The hyperfine ground state of an organic triplet with 11 nuclei

A spin 1, S₁, has H = Σ A S₁·I (model values, MHz) with 2 × ¹³C (I = 1/2, A = 60), 1 × ¹H (I = 1/2, A = 50), 1 × ¹H (I = 1/2, A = 30), 2 × ¹H (I = 1/2, A = 20), 2 × ¹H (I = 1/2, A = 15), 2 × ¹H (I = 1/2, A = 10) and 1 × ¹⁴N (I = 1, A = 3). Bound the lowest energy E₀.

Bounds are rounded outwards (lower ones down, upper ones up), term by term in the sums for δ. Errors come from the printed bounds.

E₀ is at least the sum of the minima of H's parts, and for spins a ≤ b a dot product lies between −a(b+1) and ab. Nucleus by nucleus, E₀ ≥ −2×60×(1/2)×(1 + 1) − 50×(1/2)×(1 + 1) − 30×(1/2)×(1 + 1) − 2×20×(1/2)×(1 + 1) − 2×15×(1/2)×(1 + 1) − 2×10×(1/2)×(1 + 1) − 3×1×(1 + 1) = −296.

Call the groups' total spins S₂ to S₈. A star of bonds has no sign problem, so by Perron–Frobenius the ground state has each at its largest size, K = 2×1/2 = 1 for S₂, 1/2 for S₃, 1/2 for S₄, 2×1/2 = 1 for S₅, 2×1/2 = 1 for S₆, 2×1/2 = 1 for S₇ and 1 for S₈. Lieb–Mattis gives its total spin, S = |1 + 1/2 + 1/2 + 1 + 1 + 1 + 1 − 1| = 5. The collinear state gives E₀ ≤ −1×(60×1 + 50×1/2 + 30×1/2 + 20×1 + 15×1 + 10×1 + 3×1) = −148, and group by group E₀ ≥ −60×1×(1 + 1) − 50×(1/2)×(1 + 1) − 30×(1/2)×(1 + 1) − 20×1×(1 + 1) − 15×1×(1 + 1) − 10×1×(1 + 1) − 3×1×(1 + 1) = −296.

Slice the couplings into nested layers, each with one coupling to a sum of spins S(…):
  10 S₁·S₂ ≥ −10×1×(1 + 1) = −20
  20 S₁·S(2,3) ≥ −20×1×(3/2 + 1) = −50
  10 S₁·S(2,3,4) ≥ −10×1×(2 + 1) = −30
  5 S₁·S(2,3,4,5) ≥ −5×1×(3 + 1) = −20
  5 S₁·S(2…6) ≥ −5×1×(4 + 1) = −25
  7 S₁·S(2…7) ≥ −7×1×(5 + 1) = −42
  3 S₁·S(2…8) ≥ −3×1×(6 + 1) = −21
So E₀ ≥ −208.

Split S₁ into 2 spins 1/2, and minimize each alone. For spin 1/2 and A > 0 the ground state has every group up and the central spin down, mixed with single flip-flops. Its energy is −ΣAK/2 − δ, where the secular equation reads δ = Σ A²K/(2ΣAK + 2δ − A). Here 2ΣAK = 296 and A²K = 60²×1 = 3600, 50²×1/2 = 1250, 30²×1/2 = 450, 20²×1 = 400, 15²×1 = 225, 10²×1 = 100, 3²×1 = 9. The right side falls with δ, so upper and lower bounds alternate, starting from half the largest A:
  δ ≤ 30 gives δ ≥ 3600/296 + 1250/306 + 450/326 + 400/336 + 225/341 + 100/346 + 9/353 ≥ 12.16 + 4.08 + 1.38 + 1.19 + 0.65 + 0.28 + 0.02 = 19.76
  δ ≥ 19.76 gives δ ≤ 3600/275.52 + 1250/285.52 + 450/305.52 + 400/315.52 + 225/320.52 + 100/325.52 + 9/332.52 ≤ 13.07 + 4.38 + 1.48 + 1.27 + 0.71 + 0.31 + 0.03 = 21.25
  δ ≤ 21.25 gives δ ≥ 3600/278.5 + 1250/288.5 + 450/308.5 + 400/318.5 + 225/323.5 + 100/328.5 + 9/335.5 ≥ 12.926 + 4.332 + 1.458 + 1.255 + 0.695 + 0.304 + 0.026 = 20.996
  δ ≥ 20.996 gives δ ≤ 3600/277.992 + 1250/287.992 + 450/307.992 + 400/317.992 + 225/322.992 + 100/327.992 + 9/334.992 ≤ 12.951 + 4.341 + 1.462 + 1.258 + 0.697 + 0.305 + 0.027 = 21.041
So E₀ ≥ −2×(296/4 + 21.041) = −190.082.

From above, couple spins of sizes a and b to c (a ⊗ b → c), step by step. In a coupled state Sᵢ acts as gᵢS(X) (projection theorem), with g = 1 at first. Joining X to Y adds the energy G times the product S(X)·S(Y), where G = Σ A gᵢgⱼ over the bonds between them:
  Align S(2,3,4,5) to 3: g = 1/6 for spin 1/2 and 1/3 for spin 1.
  Align S(6,7,8) to 3: g = 1/3.
  S₁ with S(2,3,4,5), 1 ⊗ 3 → 2: product (6 − 2 − 12)/2 = −4, G = 60×(1/3) + 50×(1/6) + 30×(1/6) + 20×(1/3) = 40, energy −160; g scales by (2 − 4)/6 = −1/3 and 4/3.
  S(1…5) with S(6,7,8), 2 ⊗ 3 → 5: product (30 − 6 − 12)/2 = 6, G = 15×(−1/3)×(1/3) + 10×(−1/3)×(1/3) + 3×(−1/3)×(1/3) = −28/9, energy −56/3.
So E₀ ≤ −160 − 56/3 = −536/3, with S = 5.

Diagonalizing 34 states certifies −188.44 ≤ E₀ ≤ −188.43 MHz. Measured from the upper end, and relative to the 40.43 that it gains below the collinear state, the errors are 266% for nuclei, 266% for groups, 48% for layers, 4.1% for δ and 24% for the coupled state. At total Sᶻ = 5, ⟨Sᶻ⟩ ≈ −0.726 for S₁, 0.841 for S₂, 0.442 for S₃, 0.478 for S₄, 0.981 for S₅, 0.989 for S₆, 0.995 for S₇ and 1.000 for S₈.